Raising a lower bound with dressed operators: 5 electrons in 6 orbitals of BeO⁺ at 1.95 Å

BeO⁺, with its nuclei 1.95 Å apart along z. We keep 5 electrons in 6 delocalized ROHF/cc-pVDZ orbitals of the doublet, named by their main parts, and freeze the other 6. Filled in the mean field: 1 = σ(Be–O), 2 = px(O). Half filled: 3 = py(O). Empty: 4 = sp(Be) + σ*(Be–O), 5 = py(Be), 6 = sp(Be) − σ*(Be–O).

Let a_p and b_p remove an up and a down electron from orbital p, and E_pq = a_p†a_q + b_p†b_q. Then H = Σ h_pq E_pq + ½ Σ (pq|rs) (E_pq E_rs − δ_qr E_ps) is defined by these rounded integrals, with h_pq = h_qp and (pq|rs) = (qp|rs) = (rs|pq). Any others are set to zero. That can drop small repulsion integrals. With that and the rounding, this H is only a model of the active space. Energies are in millihartree.
h11 = −3170, h22 = −3253, h33 = −3315, h44 = −1586, h55 = −1510, h66 = −2100, h14 = 439, h16 = −547, h35 = 203, h46 = 392
(11|11) = 632, (11|22) = 578, (11|33) = 590, (11|44) = 287, (11|55) = 306, (11|66) = 472, (22|22) = 751, (22|33) = 697, (22|44) = 243, (22|55) = 245, (22|66) = 429, (33|33) = 795, (33|44) = 243, (33|55) = 249, (33|66) = 436, (44|44) = 385, (44|55) = 334, (44|66) = 304, (55|55) = 366, (55|66) = 314, (66|66) = 403
(12|12) = 44, (13|13) = 43, (14|14) = 44, (15|15) = 20, (16|16) = 116, (23|23) = 38, (24|24) = 4, (25|25) = 2, (26|26) = 18, (34|34) = 4, (35|35) = 15, (36|36) = 18, (45|45) = 52, (46|46) = 45, (56|56) = 24
(11|14) = −100, (11|16) = 101, (11|35) = −36, (11|46) = −83, (22|14) = −116, (22|16) = 154, (22|35) = −66, (22|46) = −96, (33|14) = −121, (33|16) = 164, (33|35) = −80, (33|46) = −100, (44|14) = 25, (44|16) = −11, (44|35) = 6, (44|46) = 40, (55|14) = 23, (55|16) = −41, (55|35) = 14, (55|46) = 6, (66|14) = −45, (66|16) = 37, (66|35) = −16, (66|46) = −40
(12|24) = −9, (12|26) = 17, (13|15) = 5, (13|34) = −10, (13|36) = 20, (13|45) = 8, (13|56) = −14, (14|16) = −57, (14|35) = 19, (14|46) = 34, (15|34) = 2, (15|36) = −7, (15|45) = 24, (15|56) = −18, (16|35) = −33, (16|46) = −34, (23|25) = −5, (24|26) = −7, (34|36) = −7, (34|45) = 2, (35|46) = 13, (36|45) = −3, (36|56) = 2, (45|56) = −15

E₀ is the lowest energy of this finite-basis H for 5 electrons with total spin 1/2. ⟨H⟩ is linear in the moments γ_pq = ⟨E_pq⟩ and Γ(pq|rs) = ⟨E_pq E_rs⟩ − δ_qr γ_ps, the spin-free one- and two-electron reduced density matrices (RDMs). As H is real, we can take the state to be real, with γ_pq = γ_qp and Γ(pq|rs) = Γ(rs|pq) = Γ(qp|sr). Minimizing ⟨H⟩ over all values of the moments that meet a chosen set of necessary conditions is a semidefinite program, and gives a lower bound (the variational 2-RDM method, or bootstrap).

Our operators are the excitations E_pq, the triplet excitations M_pq = √6 b_p†a_q, the singlet pairs S_pq = b_q a_p + b_p a_q, the triplet pairs T_pq = √6 a_q a_p, the hole pairs S† and T†, and c_p = √2 a_p and c†. The square roots only clear fractions. Averaging a state over all directions of its spin leaves γ and Γ unchanged, so we always do so, for trial states too. Then γ and Γ determine the averages of our operators' products. Normal ordering gives
⟨S_pq†S_rs⟩ = Γ(pr|qs) + Γ(ps|qr)
⟨T_pq†T_rs⟩ = Γ(pr|qs) − Γ(ps|qr)

The N-representability conditions that we impose are:
- Sum rules, two for the number of electrons and one for the total spin: Σ γ_pp = 5, Σ_r Γ(pq|rr) = 4γ_pq and Σ Γ(pq|qp) = −4.
- Box bounds: 0 ≤ γ_pp ≤ 2, 0 ≤ Γ(pp|qq) ≤ 4, and any other γ is within ±1 and Γ within ±2.
- ⟨A†A⟩ ≥ 0 for each single operator A above.
- The square O†O has ⟨O†O⟩ ≥ 0 for every real combination O of the operators in a chosen basis, so that their moment matrix ⟨A†B⟩ is positive semidefinite. It has a block for each type of operator, and the constant 1 counts as type E. Complete blocks give the P (S, T), Q (S†, T†) and G (E, M) conditions.

This H is small enough to diagonalize, so we do that first. To make a trial state, we take the main kets of the exact lowest state, and optimize and round their amplitudes. This trial state, which we don't normalize, gives an upper bound. In its kets, pq creates the singlet pair a_p†b_q† + a_q†b_p†, pp creates a_p†b_p†, and a lone p creates a_p†.
ψ = 200|11 33 2⟩ + 33|11 35 2⟩ − 21|33 66 2⟩ + 14|33 46 2⟩ − 13|33 44 2⟩ − 11|24 33 1⟩ + 10|11 23 5⟩ + 10|26 33 1⟩ + 9|16 35 2⟩ − 8|14 35 2⟩ − 5|11 55 2⟩ − 4|11 66 2⟩ + 4|16 33 2⟩ − 3|13 56 2⟩ + 2|11 46 2⟩ − 2|14 23 5⟩ + 2|16 23 5⟩ − |35 46 2⟩
Its energy is U ≈ −10094.336. The orbitals hold 1.93, 1.00, 1.94, 0.03, 0.05 and 0.04 electrons, each rounded separately. By the gap we mean U minus the lower bound, and by a gain or loss a rise or fall of the lower bound. We also solve with complete blocks beforehand, and use that bound and E₀ to judge our progress and decide when to stop.

We start with these operators in the basis:
Complete blocks: E, M, S†, T†
The bound is then −10114.83.

The solver's cost grows with the size of the moment matrix, so here we add dressed operators: fixed combinations of up to 7 terms, each of which takes only one row. To find candidates, we take the matrix that each block would have if it were complete, as 1 − θ times its value at the minimizer plus θ times its value in ψ. We search it for small submatrices with a negative eigenvalue, and round the lowest eigenvectors of the most promising. There are three ways to use each: imposing only its own square, adding it to the basis as one operator, so that it can mix with the others in its block, and adding each of its terms separately. Each way includes the one before. At each step we try each candidate as one operator, and keep the one that gains most. Afterwards we compare the three ways for the winner and a random sample of the others. Choices are made before rounding, and ties or very near ties are broken arbitrarily. Gains, losses and computed bounds follow from the rounded gaps, so a very small gain or loss shows as zero. Moments, matrix entries, weights and other diagnostics are each rounded from unrounded values, so they can disagree in the last digits, or show as zero when small. Numbers are computed in floating point unless they are called proved. Proved bounds are rounded outwards, and the windows between them come from the printed numbers. By the minimizer we mean the optimal moments, taken near their analytic centre if they aren't unique.

The dual solution is a certificate: it writes ⟨H⟩ as the bound plus nonnegative terms, such as weighted squares. A term's slack is its value in ψ, so the slacks add up to the gap and show where the bound, or ψ, falls short. In a tight certificate, an operator's square can therefore have a large weight only if the operator nearly annihilates ψ. A certificate's split into squares isn't unique, so squares that we quote in different places can come from different splits. If a square averages to −v at the minimizer, forcing it up to zero should raise the bound by about kv²/2, where k is its stiffness. A new operator often gains more than that, since it allows other squares too. One extra solve gives the stiffness of every square: 1/k = gᵀ(∇²Φ)⁻¹g, where g is the gradient of that average with respect to the independent moments, and Φ = −μ Σ log det is the interior-point solver's barrier, summed over the blocks and scalar inequalities, at the central path's point with μ = gap/200.

Step 1. The gap is 20.49. We try 8 candidates, and show 5.
Terms with most slack, taking at most one from each block: the square of E55 + 0.96 E44 − 0.76 E16 − 1.19 + … with weight 176 has 6; the square of M16 − 0.72 M14 − 0.72 M11 − 0.39 M35 + … with weight 30 has 1.8.
The minimizer has Γ(44|46) = −0.060 (−0.01 in ψ; coefficient 80 in ⟨H⟩, counting every term with this moment), Γ(14|44) = −0.09 (0.00 in ψ; coefficient 50 in ⟨H⟩), Γ(11|44) = 0.55, Γ(14|41) = −0.24, Γ(14|46) = −0.01, Γ(16|44) = 0.05, Γ(44|44) = 0, Γ(44|66) = 0.01 and Γ(46|64) = 0.01. For O = S44 + 0.7 S46 + 0.3 S14,
⟨O†O⟩ = 2Γ(44|44) + 0.49[Γ(44|66) + Γ(46|64)] + 0.09[Γ(11|44) + Γ(14|41)] + 2.8Γ(44|46) + 1.2Γ(14|44) + 0.42[Γ(14|46) + Γ(16|44)] = 0.00 + 0.01 + 0.03 − 0.17 − 0.11 + 0.02 = −0.22, against 0.002 in ψ.
θ | O | ⟨O†O⟩ | in ψ | k | kv²/2 | gain from its square | as one operator | as separate terms
0 | S44 + 0.9 S55 + 0.4 S14 + 0.4 S66 + 0.1 S11 | −0.71 | 0.004 | 22 | 5.5 | 5.05 | 5.05 | 6.38
0 | S44 + S55 | −0.49 | 0.018 | 39 | 4.7 | 4.12 | 4.12 | 4.12
0 | S44 + 0.7 S46 + 0.3 S14 | −0.22 | 0.002 | 240 | 5.8 | 5.22 | 5.22 | 5.78
0 | S44 + 0.9 S46 | −0.20 | <0.001 | 160 | 3.2 | 3.86 | 3.86 | 4.05
0 | T45 + 0.6 T56 + 0.4 T15 | −0.073 | 0.0030 | 350 | 0.93 | 1.28 | 1.28 | 1.73
We keep S44 + 0.7 S46 + 0.3 S14. The operator S46 + 1.3 S44 takes an electron from the combination of orbitals φ6 + 1.3φ4 (where φ_p is orbital p), which holds only 0.002 electrons. So its square averages to only 0.0013 in ψ, against 0.018 for S46 alone.

Step 2. The gap is 15.27. We try 10 candidates, and show 4.
Terms with most slack: the square of E55 + 0.84 E44 − 0.75 E16 − 1.1 + … with weight 185 has 4.3; the square of M16 − 0.67 M14 − 0.61 M11 − 0.46 M35 + … with weight 31 has 1.2; the square of S33† + 0.84 S22† + 0.55 S11† + 0.42 S16† + … with weight 20 has 0.9.
The minimizer has Γ(14|55) = −0.043 (−0.020 in ψ; coefficient 46 in ⟨H⟩), Γ(44|55) = 0 (0.005 in ψ), Γ(15|54) = 0.018 (0.010 in ψ; coefficient 48 in ⟨H⟩), Γ(11|55) = 0.15, Γ(15|51) = −0.08 and Γ(45|54) = 0. For O = T45 + 0.3 T15,
⟨O†O⟩ = [Γ(44|55) − Γ(45|54)] + 0.09[Γ(11|55) − Γ(15|51)] + 0.6[Γ(14|55) − Γ(15|54)] = 0.0000 + 0.0207 − 0.0366 = −0.0159, against 0.0021 in ψ.
θ | O | ⟨O†O⟩ | in ψ | k | kv²/2 | gain from its square | as one operator | as separate terms
0.7 | S44 + 0.9 S55 + 0.5 S66 + 0.3 S14 + 0.1 S11 | −0.46 | 0.004 | 19 | 2.0 | 2.75 | 2.79 | 3.67
0 | T45 + 0.3 T15 | −0.016 | 0.0021 | 1900 | 0.24 | 0.31 | 0.31 | 0.75
0.7 | T45 − 0.5 T56 + 0.1 T15 | −0.022 | 0.0002 | 620 | 0.15 | 0.19 | 0.19 | 0.83
0.7 | T45 − 0.9 T56 | −0.027 | 0.0003 | 170 | 0.06 | 0.06 | 0.06 | 0.12
We keep S44 + 0.9 S55 + 0.5 S66 + 0.3 S14 + 0.1 S11. To see why S44 and S11 go together, note that S44|33 44 2⟩ = S11|11 33 2⟩. These kets have amplitudes −13 and 200 in ψ, so they cancel in S44 + 0.065 S11. Its square averages to 0.00068 in ψ, against 0.015 for S44 alone.

Step 3. The gap is 12.48. We try 9 candidates, and show 5.
The minimizer has Γ(24|42) = 0.076 (−0.01 in ψ; coefficient 4 in ⟨H⟩), Γ(22|44) = 0.081, Γ(22|46) = −0.044, Γ(22|66) = 0.07, Γ(24|62) = 0.011 and Γ(26|62) = −0.04. For O = T24 + 0.4 T26,
⟨O†O⟩ = [Γ(22|44) − Γ(24|42)] + 0.16[Γ(22|66) − Γ(26|62)] + 0.8[Γ(22|46) − Γ(24|62)] = 0.005 + 0.018 − 0.044 = −0.021, against 0.0079 in ψ.
θ | O | ⟨O†O⟩ | in ψ | k | kv²/2 | gain from its square | as one operator | as separate terms
0 | S55 + 0.7 S44 − 0.7 S46 + 0.3 S14 + 0.1 S11 + 0.1 S33 | −0.095 | 0.020 | 91 | 0.41 | 0.77 | 0.87 | 1.26
0.7 | S45 + 0.8 S56 | −0.067 | 0.0009 | 240 | 0.54 | 0.57 | 0.57 | 0.80
0 | S45 + 0.1 S13 | −0.0086 | 0.0085 | 3500 | 0.13 | 0.14 | 0.14 | 0.46
0.7 | T45 − 0.9 T56 | −0.035 | 0.0003 | 210 | 0.13 | 0.34 | 0.34 | 0.37
0 | T24 + 0.4 T26 | −0.021 | 0.0079 | 72 | 0.02 | 0.04 | 0.04 | 0.04
We keep S55 + 0.7 S44 − 0.7 S46 + 0.3 S14 + 0.1 S11 + 0.1 S33. Note that S46|33 46 2⟩ = S11|11 33 2⟩. These kets have amplitudes 14 and 200 in ψ, so they cancel in S46 − 0.07 S11. Its square averages to 0.0021 in ψ, against 0.018 for S46 alone.

Step 4. The gap is 11.61. We try 10 candidates, and show 5.
Slack in each block or other part of the certificate, leaving out any that rounds to zero: box bounds 0.2, single operators 0.6, E 5.7, M 3.2, S 0.2, S† 1.7.
The minimizer has Γ(14|55) = −0.035 (−0.020 in ψ; coefficient 46 in ⟨H⟩), Γ(44|55) = 0 (0.005 in ψ), Γ(15|51) = −0.074 (−0.051 in ψ; coefficient 20 in ⟨H⟩), Γ(11|55) = 0.13, Γ(15|54) = 0.009 and Γ(45|54) = 0. For O = S45 + 0.4 S15,
⟨O†O⟩ = [Γ(44|55) + Γ(45|54)] + 0.16[Γ(11|55) + Γ(15|51)] + 0.8[Γ(14|55) + Γ(15|54)] = 0.0000 + 0.0090 − 0.0208 = −0.0118, against 0.0016 in ψ.
θ | O | ⟨O†O⟩ | in ψ | k | kv²/2 | gain from its square | as one operator | as separate terms
0 | S45 + 0.9 S56 | −0.063 | 0.0015 | 160 | 0.32 | 0.36 | 0.36 | 0.59
0.7 | S45 + 0.8 S56 | −0.056 | 0.0009 | 210 | 0.33 | 0.38 | 0.38 | 0.59
0 | S45 + 0.8 S56 + 0.2 S34 | −0.063 | 0.0023 | 200 | 0.40 | 0.49 | 0.49 | 1.06
0 | S45 + 0.4 S15 | −0.012 | 0.0016 | 2700 | 0.19 | 0.35 | 0.35 | 0.53
0.7 | T45 − 0.9 T56 | −0.024 | 0.0003 | 160 | 0.05 | 0.08 | 0.08 | 0.12
We keep S45 + 0.8 S56 + 0.2 S34. The operator S56 + 1.3 S45 takes an electron from the combination of orbitals φ6 + 1.3φ4, which holds only 0.002 electrons. So its square averages to only 0.0012 in ψ, against 0.0091 for S56 alone.

Step 5. The gap is 11.12. We try 8 candidates, and show 5.
Terms with most slack: the square of E55 + 0.87 E44 − 0.82 E16 − 1.15 + … with weight 171 has 3.1; the square of M16 − 0.62 M11 − 0.6 M14 − 0.56 M35 + … with weight 34 has 1.0.
The minimizer has Γ(14|35) = −0.192 (−0.13 in ψ; coefficient 38 in ⟨H⟩), Γ(11|33) = 3.19 (3.77 in ψ), Γ(44|55) = 0 (0.005 in ψ), Γ(13|31) = −1.58, Γ(15|34) = 0.054 and Γ(45|54) = 0. For O = S45 + 0.1 S13,
⟨O†O⟩ = [Γ(44|55) + Γ(45|54)] + 0.01[Γ(11|33) + Γ(13|31)] + 0.2[Γ(14|35) + Γ(15|34)] = 0.0000 + 0.0161 − 0.0276 = −0.0115, against 0.0085 in ψ.
θ | O | ⟨O†O⟩ | in ψ | k | kv²/2 | gain from its square | as one operator | as separate terms
0 | S45 + 0.1 S13 | −0.012 | 0.0085 | 3400 | 0.24 | 0.21 | 0.39 | 0.74
0 | S66 + 0.7 S44 + 0.2 S11 + 0.2 S22 + 0.1 S33 | −0.043 | 0.041 | 56 | 0.05 | 0.06 | 0.13 | 0.61
0.7 | S45 + 0.3 S15 + 0.2 S34 | −0.025 | 0.0023 | 1200 | 0.38 | 0.45 | 0.54 | 0.85
0 | T45 + 0.3 T15 | −0.017 | 0.0021 | 2600 | 0.38 | 0.60 | 0.60 | 0.99
0 | T45 + 0.05 T13 | −0.013 | 0.0022 | 4700 | 0.40 | 0.46 | 0.46 | 0.65
We keep T45 + 0.3 T15. Since T45 takes an electron from the nearly empty sp(Be) + σ*(Be–O), it nearly annihilates ψ, and its square averages to only 0.0073 there.

Step 6. The gap is 10.52. We try 8 candidates, and show 4.
The minimizer has Γ(45|45) = 0.013 (0.000 in ψ; coefficient 52 in ⟨H⟩), Γ(44|44) = 0 (0.008 in ψ) and Γ(55|55) = 0. For O = S44 − S55,
⟨O†O⟩ = 2Γ(44|44) + 2Γ(55|55) − 4Γ(45|45) = 0.000 + 0.000 − 0.052 = −0.052, against 0.018 in ψ.
θ | O | ⟨O†O⟩ | in ψ | k | kv²/2 | gain from its square | as one operator | as separate terms
0 | S45 + 0.1 S13 | −0.012 | 0.0085 | 3100 | 0.22 | 0.21 | 0.40 | 0.76
0 | S44 − S55 | −0.052 | 0.018 | 77 | 0.10 | 0.08 | 0.40 | 0.43
0.7 | S44 − 0.6 S55 + 0.06 S11 | −0.040 | 0.0015 | 140 | 0.11 | 0.08 | 0.32 | 0.53
0 | S45 + 0.5 S15 | −0.019 | 0.0036 | 1400 | 0.25 | 0.32 | 0.52 | 0.84
We keep S45 + 0.5 S15. Since S15 takes an electron from the nearly empty py(Be), it nearly annihilates ψ, and its square averages to only 0.044 there.

Step 7. The gap is 10.00. We try 8 candidates, and show 5.
The minimizer has Γ(45|56) = 0.016 (0.002 in ψ; coefficient −30 in ⟨H⟩), Γ(46|55) = −0.020 (−0.006 in ψ; coefficient 12 in ⟨H⟩), Γ(56|65) = 0.008 (0.000 in ψ; coefficient 24 in ⟨H⟩), Γ(44|55) = 0, Γ(45|54) = 0 and Γ(55|66) = 0.008. For O = T45 − T56,
⟨O†O⟩ = [Γ(44|55) − Γ(45|54)] + [Γ(55|66) − Γ(56|65)] − 2[Γ(45|56) − Γ(46|55)] = 0.000 + 0.000 − 0.072 = −0.072, against 0.0004 in ψ.
θ | O | ⟨O†O⟩ | in ψ | k | kv²/2 | gain from its square | as one operator | as separate terms
0.7 | S44 − 0.6 S55 + 0.06 S11 | −0.041 | 0.0015 | 130 | 0.11 | 0.07 | 0.42 | 0.65
0 | S55 − 0.6 S44 − 0.3 S16 + 0.3 S35 | −0.058 | 0.010 | 180 | 0.30 | 0.25 | 0.82 | 0.89
0 | S55 − 0.9 S44 | −0.045 | 0.015 | 94 | 0.10 | 0.07 | 0.51 | 0.53
0 | S55 + 0.3 S35 | −0.019 | 0.0034 | 990 | 0.18 | 0.24 | 0.47 | 0.53
0 | T45 − T56 | −0.072 | 0.0004 | 160 | 0.41 | 0.42 | 0.43 | 0.70
We keep S55 − 0.6 S44 − 0.3 S16 + 0.3 S35.

Step 8. The gap is 9.18. We try 10 candidates, and show 4.
The minimizer has Γ(56|65) = 0.011 (0.000 in ψ; coefficient 24 in ⟨H⟩), Γ(11|33) = 3.24, Γ(13|31) = −1.60, Γ(15|36) = −0.02, Γ(16|35) = 0.20 and Γ(55|66) = 0.011. For O = T56 + 0.05 T13,
⟨O†O⟩ = [Γ(55|66) − Γ(56|65)] + 0.0025[Γ(11|33) − Γ(13|31)] + 0.1[Γ(15|36) − Γ(16|35)] = 0.0000 + 0.0121 − 0.0220 = −0.0099, against 0.0016 in ψ.
θ | O | ⟨O†O⟩ | in ψ | k | kv²/2 | gain from its square | as one operator | as separate terms
0 | S66 + 0.8 S44 − 0.4 S46 + 0.3 S22 + 0.2 S11 + 0.1 S33 | −0.041 | 0.031 | 33 | 0.03 | 0.03 | 0.05 | 0.34
0.7 | S44 + 0.9 S66 − 0.5 S16 − 0.5 S46 + 0.3 S22 + 0.2 S11 + 0.2 S35 | −0.054 | 0.0012 | 23 | 0.03 | 0.03 | 0.07 | 0.38
0.7 | T45 − 0.9 T56 − 0.1 T34 | −0.056 | 0.0009 | 230 | 0.36 | 0.51 | 0.54 | 0.79
0 | T56 + 0.05 T13 | −0.010 | 0.0016 | 3600 | 0.18 | 0.18 | 0.30 | 0.31
We keep T45 − 0.9 T56 − 0.1 T34. The operator T56 − 1.3 T45 takes an electron from the combination of orbitals φ6 + 1.3φ4, which holds only 0.002 electrons. So its square averages to only 0.00057 in ψ, against 0.0093 for T56 alone.

Step 9. The gap is 8.64. We try 10 candidates, and show 6.
The minimizer has Γ(24|42) = 0.034 (−0.01 in ψ; coefficient 4 in ⟨H⟩), Γ(22|46) = −0.045 (−0.032 in ψ; coefficient −192 in ⟨H⟩), Γ(22|44) = 0.047, Γ(22|66) = 0.07, Γ(24|62) = 0.013 and Γ(26|62) = −0.03. For O = T24 + 0.5 T26,
⟨O†O⟩ = [Γ(22|44) − Γ(24|42)] + 0.25[Γ(22|66) − Γ(26|62)] + [Γ(22|46) − Γ(24|62)] = 0.013 + 0.025 − 0.058 = −0.020, against 0.0047 in ψ.
θ | O | ⟨O†O⟩ | in ψ | k | kv²/2 | gain from its square | as one operator | as separate terms
0 | S66 + 0.9 S44 + 0.3 S22 + 0.2 S11 | −0.039 | 0.013 | 33 | 0.03 | 0.02 | 0.07 | 0.40
0.7 | S66 + 0.7 S44 + 0.3 S22 − 0.2 S16 + 0.15 S11 + 0.03 S33 | −0.042 | 0.0019 | 44 | 0.04 | 0.03 | 0.05 | 0.50
0.7 | S44 + S66 + 0.3 S22 + 0.17 S11 | −0.044 | 0.0061 | 28 | 0.03 | 0.02 | 0.05 | 0.40
0 | T45 + 0.04 T13 | −0.0076 | 0.0010 | 5000 | 0.14 | 0.21 | 0.39 | 0.39
0 | T24 + 0.5 T26 | −0.020 | 0.0047 | 98 | 0.02 | 0.03 | 0.03 | 0.03
0.7 | T24 + 0.6 T26 | −0.020 | 0.0028 | 91 | 0.02 | 0.03 | 0.03 | 0.03
We keep T45 + 0.04 T13. Note that T45|14 35 2⟩ = T13|11 33 2⟩. These kets have amplitudes −8 and 200 in ψ, so they cancel in T45 + 0.04 T13. Its square averages to 0.0010 in ψ, against 0.0073 for T45 alone.

Step 10. The gap is 8.25. We try 9 candidates, and show 5.
Slack by part: single operators 0.1, E 3.4, M 2.5, S 0.6, S† 1.6, T 0.1.
The minimizer has Γ(24|42) = 0.036 (−0.01 in ψ; coefficient 4 in ⟨H⟩), Γ(22|44) = 0.046, Γ(22|46) = −0.044, Γ(22|66) = 0.07, Γ(24|62) = 0.012 and Γ(26|62) = −0.03. For O = T24 + 0.5 T26,
⟨O†O⟩ = [Γ(22|44) − Γ(24|42)] + 0.25[Γ(22|66) − Γ(26|62)] + [Γ(22|46) − Γ(24|62)] = 0.010 + 0.025 − 0.056 = −0.021, against 0.0047 in ψ.
θ | O | ⟨O†O⟩ | in ψ | k | kv²/2 | gain from its square | as one operator | as separate terms
0 | S56 − 0.7 S15 | −0.0079 | 0.0042 | 2200 | 0.07 | 0.07 | 0.08 | 0.24
0 | S45 + 0.05 S13 | −0.0031 | 0.00075 | 7700 | 0.04 | 0.03 | 0.11 | 0.14
0 | T24 + 0.5 T26 | −0.021 | 0.0047 | 97 | 0.02 | 0.04 | 0.04 | 0.04
0.7 | T24 + 0.6 T26 | −0.022 | 0.0028 | 91 | 0.02 | 0.04 | 0.04 | 0.04
0 | T35 − 0.7 T16 | −0.016 | 0.012 | 910 | 0.12 | 0.11 | 0.11 | 0.12
We keep S45 + 0.05 S13. Note that S45|14 35 2⟩ = S13|11 33 2⟩. These kets have amplitudes −8 and 200 in ψ, so they cancel in S45 + 0.04 S13. Its square averages to 0.00033 in ψ, against 0.0024 for S45 alone.

Step 11. The gap is 8.14. We try 10 candidates, and show 6.
Terms with most slack: the square of E16 − 0.84 E55 − 0.81 E44 + 1.24 + … with weight 174 has 1.7; the square of M16 − 0.77 M11 − 0.6 M66 − 0.39 M14 + … with weight 31 has 1.0.
The minimizer has Γ(56|56) = 0.0122 (0.001 in ψ; coefficient 24 in ⟨H⟩), Γ(44|66) = 0.012, Γ(45|65) = −0.003, Γ(46|64) = 0.012, Γ(46|66) = −0.020, Γ(55|55) = 0 and Γ(66|66) = 0.030. For O = S55 − 0.6 S66 − 0.5 S46,
⟨O†O⟩ = 2Γ(55|55) + 0.72Γ(66|66) + 0.25[Γ(44|66) + Γ(46|64)] − 2.4Γ(56|56) − 2Γ(45|65) + 1.2Γ(46|66) = 0.0000 + 0.0216 + 0.0060 − 0.0293 + 0.0060 − 0.0240 = −0.0197, against 0.0041 in ψ.
θ | O | ⟨O†O⟩ | in ψ | k | kv²/2 | gain from its square | as one operator | as separate terms
0 | S66 + 0.7 S44 + 0.2 S11 + 0.2 S22 + 0.07 S33 | −0.037 | 0.026 | 80 | 0.05 | 0.06 | 0.09 | 0.47
0 | S44 + S66 + 0.3 S22 + 0.2 S11 | −0.039 | 0.011 | 28 | 0.02 | 0.02 | 0.08 | 0.41
0.7 | S44 + 0.8 S66 + 0.2 S22 + 0.15 S11 | −0.030 | 0.0046 | 66 | 0.03 | 0.04 | 0.07 | 0.41
0 | S55 − 0.6 S66 − 0.5 S46 | −0.020 | 0.0041 | 370 | 0.07 | 0.08 | 0.12 | 0.33
0.7 | T24 + 0.7 T26 | −0.019 | 0.0021 | 85 | 0.02 | 0.04 | 0.04 | 0.04
0 | T35 − 0.7 T16 | −0.017 | 0.012 | 950 | 0.14 | 0.15 | 0.15 | 0.16
We keep T35 − 0.7 T16.

Step 12. The gap is 7.99. We try 9 candidates, and show 5.
The minimizer has Γ(24|42) = 0.014 (−0.005 in ψ; coefficient 4 in ⟨H⟩) and Γ(22|46) = −0.045 (−0.032 in ψ; coefficient −192 in ⟨H⟩). For A = T24 and B = T26,
⟨A†A⟩ = Γ(22|44) − Γ(24|42) = 0.032
⟨A†B⟩ = Γ(22|46) − Γ(24|62) = −0.0619, ⟨B†B⟩ = Γ(22|66) − Γ(26|62) = 0.099
So O = A + 0.6B has ⟨O†O⟩ = −0.0066, against 0.0028 in ψ.
θ | O | ⟨O†O⟩ | in ψ | k | kv²/2 | gain from its square | as one operator | as separate terms
0 | S56 − 0.7 S15 | −0.0079 | 0.0042 | 2300 | 0.07 | 0.07 | 0.11 | 0.14
0 | S66 + 0.7 S44 + 0.2 S11 + 0.2 S22 + 0.07 S33 | −0.034 | 0.026 | 79 | 0.05 | 0.05 | 0.08 | 0.41
0 | S44 + S66 + 0.3 S22 + 0.2 S11 | −0.035 | 0.011 | 28 | 0.02 | 0.01 | 0.07 | 0.35
0.7 | S66 + 0.8 S44 − 0.3 S16 + 0.2 S22 + 0.16 S11 + 0.03 S33 | −0.038 | 0.0015 | 67 | 0.05 | 0.05 | 0.06 | 0.46
0 | T24 + 0.6 T26 | −0.0066 | 0.0028 | 83 | <0.01 | 0.00 | 0.00 | 0.00
We keep S56 − 0.7 S15.

With 12 dressed operators, the bound is −10102.22 and the gap is 7.88. We stop here, because little is left to gain in this way. The operators' squares alone would leave a gap of 9.46, and their separate terms (21 operators) would leave 7.38.
For comparison, a greedy search with up to 12 plain operators, which also adds many operators at once and prunes them, picks these, with the gap after each: S44 and S55 → 16.37; S46 → 13.72; S14 → 12.45; S11 → 11.71; S15, S35 and S45 → 10.63; S56 → 10.21; T15 and T45 → 9.00; T56 → 8.41.

Completing every block, which gives all of P, Q and G, would leave a gap of 6.84. Adding the T1 and T2 conditions as well, ⟨O†O + OO†⟩ ≥ 0 for every cubic O, would leave 2.388.

The sum-of-squares certificate for the conditions that we chose, rounded to rational numbers and verified in exact arithmetic, proves E₀ ≥ −10102.22. These are some of its main squares:
weight | operator | slack
214 | E16 − 0.65 E55 − 0.64 E44 + 0.87 + … | 1.3
75 | E66 + 0.88 E11 + 0.46 E44 − 1.92 + … | 0.3
55 | M16 − 0.37 M11 − 0.25 M35 − 0.13 M66 + … | 0.5
46 | E65 − 0.91 E13 − 0.89 E45 − 0.4 E15 + … | 0.2
35 | M14 + 0.49 M35 + 0.39 M11 − 0.12 M46 + … | 0.4
34 | E14 + 0.53 E44 + 0.52 E55 + 0.51 E46 + … | 0.2

With the trial state, we have proved −10102.22 ≤ E₀ ≤ −10094.33, a window of 7.89. Our earlier diagonalization gave E₀ ≈ −10095.22, so the lower bound is off by 7.00 and the upper by 0.89.